4 + 4 + 2 unequal charges on the sphere S² with the Yukawa repulsion exp(−2r)/r

10 classical particles lie on the unit sphere in ℝ³: 4 of kind A with charge q = 1, 4 of kind B with charge q = 2 and 2 of kind C with charge q = 4. A pair at chord distance r has the energy qq′ times exp(−2r)/r. Enclose the lowest total energy E₀.

Bounds are rounded outwards (lower ones down, upper ones up). Unless stated otherwise, gaps come from the printed bounds, and shares of the gap are rounded so that they add up.

Write exp(−2r)/r as f(t), with t = x·y = 1 − r²/2. The zonal polynomials of S² are P₁ = t, P₂ = (3t² − 1)/2, P₃ = (5t³ − 3t)/2, P₄ = (35t⁴ − 30t² + 3)/8, … By the addition theorem, Σ_ij z_i z_j P_k(t_ij) ≥ 0 for any weights z.

First take z = q. Then any h = Σ c_k P_k ≤ f with c₁, c₂, … ≥ 0 gives E₀ ≥ [400c₀ − 52h(1)]/2, as Σq = 20 and Σq² = 52. That is the Delsarte–Yudin problem for M = 100/13 ≈ 7.692 equal particles. If their low multipoles vanished, a particle's partners would have Σ t^j = M⟨t^j⟩ − 1, with the uniform average ⟨t^j⟩, that is −1, 1.5641, −1, 0.5385, … The best h of degree m touches f at the nodes t of their Gauss or Radau rule, with weights w, and proves 26 Σ w f. The table uses the unrounded t and w.
m | t (w) | f(t) | lower bound
1 | −0.149 (6.69) | 0.03179 | 5.53
2 | −1 (1.51), 0.099 (5.18) | 0.009158, 0.05084 | 7.20
3 | −0.746 (2.49), 0.205 (4.2) | 0.01274, 0.06364 | 7.776

A single h touches f at the same t for all pairs, whatever their charges. Instead give pairs of the kinds a and b their own h_ab = c_ab + Σ G_k[a, b] P_k ≤ f. If the matrices G_k are positive semidefinite, each multipole term T_k = ½ Σ_ij q_i q_j G_k[a_i, a_j] P_k(t_ij) is nonnegative, and E is a constant plus Σ_pairs qq′(f − h_ab) + Σ T_k. A certificate of degree 3, checked in interval arithmetic, is
h_AA = 0.094236 + 0.19266 P₁ + 0.15294 P₂ + 0.08569 P₃
h_AB = 0.090118 + 0.16419 P₁ + 0.1189 P₂ + 0.05288 P₃
h_AC = 0.079534 + 0.12814 P₁ + 0.07907 P₂ + 0.0267 P₃
h_BB = 0.083496 + 0.13995 P₁ + 0.09245 P₂ + 0.03272 P₃
h_BC = 0.072266 + 0.10922 P₁ + 0.06148 P₂ + 0.0165 P₃
h_CC = 0.061804 + 0.08524 P₁ + 0.04089 P₂ + 0.00833 P₃
The G_k pass an exact positivity test, with determinants 9.5×10⁻¹², 1.1×10⁻¹¹, 3.3×10⁻¹¹. The constant is qq′c_ab for each pair, less ½q² Σ_k G_k[a, a] for each particle:
E₀ ≥ 6 × 0.094236 + 32 × 0.090118 + 32 × 0.079534 + 24 × 0.083496 + 64 × 0.072266 + 16 × 0.061804 − 2 × 0.43129 − 8 × 0.26512 − 16 × 0.13446 = 8.477172.

Semidefinite programs give the best certificates. The middle columns are the dual optimum's nearest shell with at least 0.05 partners, as t (partners), and are uncertified.
degree | A around A | A around B | A around C | B around B | B around C | C around C | lower bound | seconds
1 | 0.013 (3) | −0.04 (4) | −0.137 (4) | −0.095 (3) | −0.197 (4) | −0.305 (1) | 5.64 | 0.1
2 | 0.338 (2.58) | 0.261 (3.5) | 0.118 (2.18) | 0.177 (1.8) | 0.022 (3.48) | −0.155 (1) | 7.52 | 0.1
3 | 0.552 (2.4) | 0.443 (1.37) | 0.237 (2.91) | 0.323 (2.46) | 0.099 (2.47) | −0.147 (0.73) | 8.4776 | 0.2
4 | 0.6 (1.3) | 0.463 (1.52) | 0.28 (3.24) | 0.312 (2.67) | 0.121 (1.69) | −0.121 (1) | 8.5998 | 0.2
5 | 0.594 (0.77) | 0.459 (2.01) | 0.309 (2.88) | 0.308 (1.76) | 0.124 (2.59) | −0.059 (0.21) | 8.6256 | 0.3
9 | 0.585 (0.73) | 0.462 (1.93) | 0.302 (3.09) | 0.321 (1.82) | 0.131 (2.42) | −0.064 (0.19) | 8.6323 | 0.7
16 | 0.585 (0.76) | 0.462 (1.89) | 0.302 (3.12) | 0.321 (1.86) | 0.131 (2.4) | −0.063 (0.19) | 8.6323 | 1.2

The best of 800 numerical descents (point group Cs) has its nearest pairs in these ranges (up to four in a row).
pairs | t (partners) | energy of all such pairs
A around A | 0.61 (1), −0.1 (0.5), −0.42 (1), −0.89 (0.5) | 0.47829
A around B | 0.5 to 0.42 (2), −0.36 to −0.39 (1), −0.69 (0.5), −0.87 (0.5) | 2.19171
A around C | 0.35 to 0.32 (2), 0.14 (0.5), −0.63 (1), −0.72 (0.5) | 1.79330
B around B | 0.32 (0.5), 0.25 (1), −0.64 (0.5), −0.81 (1) | 1.04862
B around C | 0.18 to 0.17 (2), 0.11 (1), −0.63 (1) | 2.96715
C around C | −0.78 (1) | 0.19369
So 8.6323 ≤ E₀ ≤ 8.6728. Relative to the upper bound, the gap is 10% with a single h of degree 3, and with matrices 35% at degree 1, 13% at 2, 2.3% at 3, 0.84% at 4, 0.54% at 5, 0.47% at 9 and 0.47% at 16.

From unrounded values, the last gap comes from f − h on AC pairs (21%), f − h on AB pairs (13%), T₃ (12%), T₄ (11%) and other terms, each no larger (43% in all). In the degree-16 certificate, the top eigenvectors of G₁, G₂, …, times the charges, weight a C 2.5, 1.84, 1.03, 0.04, −1.07 times as much as an A, against the charge ratio 4.